Casimir inequalities for the spin-1 Heisenberg J₁–J₃ chain

Each site n ∈ ℤ has a spin Sₙ of length 1 (ħ = 1), and

H = Σₙ [−4 Sₙ·Sₙ₊₁ + 3 Sₙ·Sₙ₊₃].

Bound the ground-state energy per site, e, in exact rationals by adding angular momenta.

Bounds and percentage ranges are rounded outwards (lower ends down, upper ends up), but a fraction's decimal after ≈ is rounded to the nearest. The gap and percentages come from the printed bounds.

Averaged over n, let x = ⟨Sₙ·Sₙ₊₁⟩ and y = ⟨Sₙ·Sₙ₊₃⟩, so that e = −4x + 3y. A block here is two groups of spins, with one coupling inside each and one between them. The pairs in a group of total length A add up to [A(A + 1) − Σs(s + 1)]/2, and groups of lengths A ≥ B have a scalar product in [−B(A + 1), AB]. A block's lowest level is a linear inequality on the means, and a linear program combines these.

Single bonds give x ≤ 1 and y ≥ −2, so e ≥ −4 − 6 = −10.

Blocks of three spins:
- S₄·(S₁ + S₇) ≥ −1×(2 + 1), so y ≥ −3/2 (the last optimum had −2).
Then e = −4x + 3y ≥ −4 − 9/2 = −17/2 = −8.5. An optimal point is x = 1, y = −3/2. Such blocks of four, five or six gain nothing in x and y alone.

Bring in the uncoupled p = ⟨Sₙ·Sₙ₊₂⟩, which must cancel in the end:
- With S₁ + S₄ of length 0, 1 or 2, −S₂·(S₁ + S₄) + S₁·S₄ is at least 0 − 2 = −2, −1 − 1 = −2 or −2 + 1 = −1, so −x + y − p ≥ −2.
- With S₁ + S₃ of length 0, 1 or 2, −2 S₂·(S₁ + S₃) + S₁·S₃ is at least 0 − 2 = −2, −2 − 1 = −3 or −4 + 1 = −3, so −4x + p ≥ −3.
Then e = (4/5)(−x + y − p) + (4/5)(−4x + p) + (11/5)y ≥ −8/5 − 12/5 − 33/10 = −73/10 = −7.3. An optimal point is x = 7/10, y = −3/2, p = −1/5.

All two-group blocks of up to six among seven consecutive spins, with 6 unknowns, give e ≥ −7.2364 from 6 inequalities, a separate certificate that is not printed. The uncoupled p was picked with hindsight, by trying subsets of the means in this program's certificate.

From above, take products of blocks in which two groups at full length are coupled to their least total spin. The projection theorem gives the moments, and a bond between blocks has their product. Periods of 1, 2, 3, 4 and 6 sites were searched.
- Single spins, repeated every six sites: point S₁, S₂, S₃ up and S₄, S₅, S₆ down. Then x = (4×1 − 2×1)/6 = 1/3 and y = −1, so e ≤ −13/3 ≈ −4.3333.
- Pairs: nothing lower was found.
- Up to four spins: nothing lower was found.

Numerically, weighted clusters of 8 spins certify e ≥ −6.398 (0.4 s), and a matrix-product state of bond dimension 32 certifies e ≤ −5.882 (1 s). The gap between the rational bounds −7.2364 (from all two-group blocks) and −13/3 is 2.90, about 49% of |e| ≈ 5.882. By the numerical bounds, the rational lower bound's own error is 28 to 47% of that gap.

The matrix-product state has x = 0.521, y = −1.266 and p = −0.428 (uncertified). Its excess over −73/10, which includes its own error, is the sum of each inequality's slack times its multiplier:

inequality | slack | multiplier | product
−x + y − p ≥ −2 | 0.641 | 4/5 | 0.513
−4x + p ≥ −3 | 0.488 | 4/5 | 0.390
y ≥ −3/2 | 0.234 | 11/5 | 0.515

These products, from the rounded means, add up to 1.418.